Frustrating spins 1/2 on a 7-site fragment of the face-centred cubic lattice

All 7 sites have spin s = 1/2. H = Σ J Sᵢ·Sⱼ over 13 bonds:
J = 3 on 1–2, 2–3, 2–5, 3–7, 4–7, 5–7, 6–7
J = 2 on 2–4, 2–6
J = x on 3–4, 3–5, 4–6, 5–6
As x rises from 0, bound the first point x* at which the ground state's total spin changes.

Bounds are rounded outwards (lower ones down, upper ones up), and the intercepts and slopes of the states' lines are rounded up. Percentages come from the printed bounds.

Write H = A + xB. For x ≤ 0, Lieb–Mattis applies to the sublattices {1,3,4,5,6} and {2,7}, of spins 5×1/2 = 5/2 and 2×1/2 = 1, so S = 3/2. Let E be the lowest energy with S = 3/2, and F that of the other 3 sectors. Certified diagonalization (<0.1 s) gives, at x = 0:
S | multiplets | energy ≥ | slope ⟨B⟩ ≤
1/2 | 14 | −7.591 | 0.960
3/2 | 14 | −9.046 | 0.996
5/2 | 6 | −2.665 | 0.995
7/2 | 1 | 6.249 | 1.001

Split B into solvable pieces, with S(…) summing spins:
  S(3,6)·S(4,5) ≥ −1×(1 + 1) = −2
So B ≥ −2. By Weyl, F ≥ −7.591 − 2x while E's state at x = 0 gives E ≤ −9.045 + 0.996x, so x* ≥ 1.454/2.996 ≥ 0.485.

E and F are concave, so they lie above their chords and below their states' lines ⟨A⟩ + x⟨B⟩. The spin holds while one of E's lines is under F's chords, and has changed once one of F's lines is under E's chords. A coarse scan first finds the spin changed at x = 2, so start there.
x = 2: E ≥ −7.058 with line −9.041 + 0.993x, and F ≥ −8.3 (S = 1/2) with line −6.364 − 0.967x.
  −9.045 + 0.996x minus F's chord is −1.454 at 0 and 1.247 at 2, so x* ≥ 2×1.454/2.701 ≥ 1.07.
  −6.364 − 0.967x minus E's chord is 2.682 at 0 and −1.24 at 2, so x* ≤ 2×2.682/3.922 ≤ 1.37.
x = 1.2: E ≥ −7.852 with line −9.044 + 0.994x, and F ≥ −7.54 (S = 1/2) with line −6.43 − 0.924x.
  [0, 1.2] is safe: at worst, at 1.2, −7.851 < −7.540.
  −9.044 + 0.994x minus F's chord is −0.3112 at 1.2 and 1.244 at 2, so x* ≥ 1.2 + 0.8×0.3112/1.5552 ≥ 1.3600.
  −6.43 − 0.924x minus E's chord is 0.3132 at 1.2 and −1.22 at 2, so x* ≤ 1.2 + 0.8×0.3132/1.5332 ≤ 1.3635.

So 1.3600 ≤ x* ≤ 1.3635. The width is 0.26% of the lower end, and Weyl's bound reached 36% of that end. Classical spins start to cant near 1.35. Further diagonalization finds a ground state with S = 1/2 at x = 1.37, 2, 3, 4, 6, 10 and 20.